Anderson's cluster bound for the quantum Blume–Capel model on the infinite body-centred cubic lattice

Each site is bonded to its eight nearest neighbours. For spins 1, H = Σ J SᵢᶻSⱼᶻ + Σ D (Sᵢᶻ)² − Σ h Sᵢˣ. Enclose the ground-state energy per site, e₀, for
  (a) J = −1; D = 2; h = 12
  (b) J = −1; D = 2; h = 10

Bounds are rounded outwards (lower ones down, upper ones up). Percentages come from the rounded numbers as printed.

(a) The lattice contains a square, with bonds 1–2, 1–4, 2–3, 3–4. Let K be the same model on this cluster, with J = −2; D = 1; h = 6. Its couplings total ΣJ = −8, ΣD = 4, Σh = 24, which is what H has for 2 sites, counting half of each bond at a site. The lattice's symmetries reach every site and every bond, so all copies of K add up to a multiple of H. Hence e₀ is at least K's lowest level divided by that number of sites.

To avoid roots, write each coefficient as ψ times √2 for every site with Sᶻ = 0. No off-diagonal element is positive, so by Perron–Frobenius some ground state is nonnegative and has every symmetry. Up to the site permutations (1 2 3 4) and (1 3), and flipping all spins, the amplitudes (with their weights) are ψ₁ on ↑↑↑↑ (2), ψ₂ on ↑↑↑0 (16), ψ₃ on ↑↑↑↓ (8), ψ₄ on ↑↑00 (32), ψ₅ on ↑↑0↓ (32), ψ₆ on ↑↑↓↓ (4), ψ₇ on ↑0↑0 (16), ψ₈ on ↑0↑↓ (16), ψ₉ on ↑000 (64), ψ₁₀ on ↑00↓ (32), ψ₁₁ on ↑0↓0 (16), ψ₁₂ on ↑↓↑↓ (2), ψ₁₃ on 0000 (16). The weight w counts the configurations that share an amplitude, times 2 for each site with Sᶻ = 0. K is symmetric for the squared norm Σ wψ², and ⟨K⟩ = Σ wψ(Kψ)/Σ wψ². On the amplitudes, K acts as
  (Kψ)₁ = −4ψ₁ − 24ψ₂
  (Kψ)₂ = −3ψ₁ − ψ₂ − 3ψ₃ − 12ψ₄ − 6ψ₇
  (Kψ)₃ = −6ψ₂ + 4ψ₃ − 12ψ₅ − 6ψ₈
  (Kψ)₄ = −6ψ₂ − 6ψ₅ − 12ψ₉
  (Kψ)₅ = −3ψ₃ − 6ψ₄ + 3ψ₅ − 3ψ₆ − 6ψ₁₀ − 6ψ₁₁
  (Kψ)₆ = −24ψ₅ + 4ψ₆
  (Kψ)₇ = −6ψ₂ + 2ψ₇ − 6ψ₈ − 12ψ₉
  (Kψ)₈ = −3ψ₃ − 6ψ₇ + 7ψ₈ − 12ψ₁₀ − 3ψ₁₂
  (Kψ)₉ = −6ψ₄ − 3ψ₇ + ψ₉ − 6ψ₁₀ − 3ψ₁₁ − 6ψ₁₃
  (Kψ)₁₀ = −6ψ₅ − 6ψ₈ − 12ψ₉ + 4ψ₁₀
  (Kψ)₁₁ = −12ψ₅ − 12ψ₉ + 2ψ₁₁
  (Kψ)₁₂ = −24ψ₈ + 12ψ₁₂
  (Kψ)₁₃ = −24ψ₉
For any positive ψ, the lowest level is a weighted average of the entry-by-entry ratios Kψ/ψ, as the overlap of ψ with that nonnegative ground state shows. So the least ratio is a lower bound (Barta). ψ = (88, 67, 45, 60, 47, 43, 53, 36, 55, 44, 51, 26, 59) gives Kψ = (−1960, −1504, −1002, −1344, −1053, −956, −1172, −807, −1235, −982, −1122, −552, −1320), so e₀ ≥ (−247/11)/2 = −247/22 ≥ −11.2273.

For an upper bound, give every site the unnormalized amplitudes (1, √2, 1) on ↑, 0, ↓, with ⟨Sᶻ⟩ = 0, ⟨(Sᶻ)²⟩ = 1/2 and ⟨Sˣ⟩ = 1. With 4 bonds per site, e₀ ≤ 2·(1/2) − 12 = −11.

Hence −11.2273 ≤ e₀ ≤ −11, a gap of 1.8% of the trial energy's depth below the spectrum's mean (at 4/3).

(b) The lattice contains a square, with bonds 1–2, 1–4, 2–3, 3–4. Let K be the same model on this cluster, with J = −2; D = 1; h = 5. Its couplings total ΣJ = −8, ΣD = 4, Σh = 20, which is what H has for 2 sites.

Now
  (Kψ)₁ = −4ψ₁ − 20ψ₂
  (Kψ)₂ = −(5/2)ψ₁ − ψ₂ − (5/2)ψ₃ − 10ψ₄ − 5ψ₇
  (Kψ)₃ = −5ψ₂ + 4ψ₃ − 10ψ₅ − 5ψ₈
  (Kψ)₄ = −5ψ₂ − 5ψ₅ − 10ψ₉
  (Kψ)₅ = −(5/2)ψ₃ − 5ψ₄ + 3ψ₅ − (5/2)ψ₆ − 5ψ₁₀ − 5ψ₁₁
  (Kψ)₆ = −20ψ₅ + 4ψ₆
  (Kψ)₇ = −5ψ₂ + 2ψ₇ − 5ψ₈ − 10ψ₉
  (Kψ)₈ = −(5/2)ψ₃ − 5ψ₇ + 7ψ₈ − 10ψ₁₀ − (5/2)ψ₁₂
  (Kψ)₉ = −5ψ₄ − (5/2)ψ₇ + ψ₉ − 5ψ₁₀ − (5/2)ψ₁₁ − 5ψ₁₃
  (Kψ)₁₀ = −5ψ₅ − 5ψ₈ − 10ψ₉ + 4ψ₁₀
  (Kψ)₁₁ = −10ψ₅ − 10ψ₉ + 2ψ₁₁
  (Kψ)₁₂ = −20ψ₈ + 12ψ₁₂
  (Kψ)₁₃ = −20ψ₉
ψ = (98, 71, 44, 62, 46, 41, 53, 34, 56, 43, 50, 23, 61) gives Kψ = (−1812, −1311, −809, −1145, −1699/2, −756, −979, −1249/2, −2063/2, −788, −920, −404, −1120), so e₀ ≥ (−906/49)/2 = −453/49 ≥ −9.2449.

For an upper bound, give every site the unnormalized amplitudes (4, 4√2, 3) on ↑, 0, ↓, with ⟨Sᶻ⟩ = 7/57, ⟨(Sᶻ)²⟩ = 25/57 and ⟨Sˣ⟩ = 56/57. With 4 bonds per site, e₀ ≤ −4·(7/57)·(7/57) + 2·(25/57) − 10·(56/57) ≤ −9.0076.

Hence −9.2449 ≤ e₀ ≤ −9.0076, a gap of 2.3% of the trial energy's depth below the spectrum's mean (at 4/3).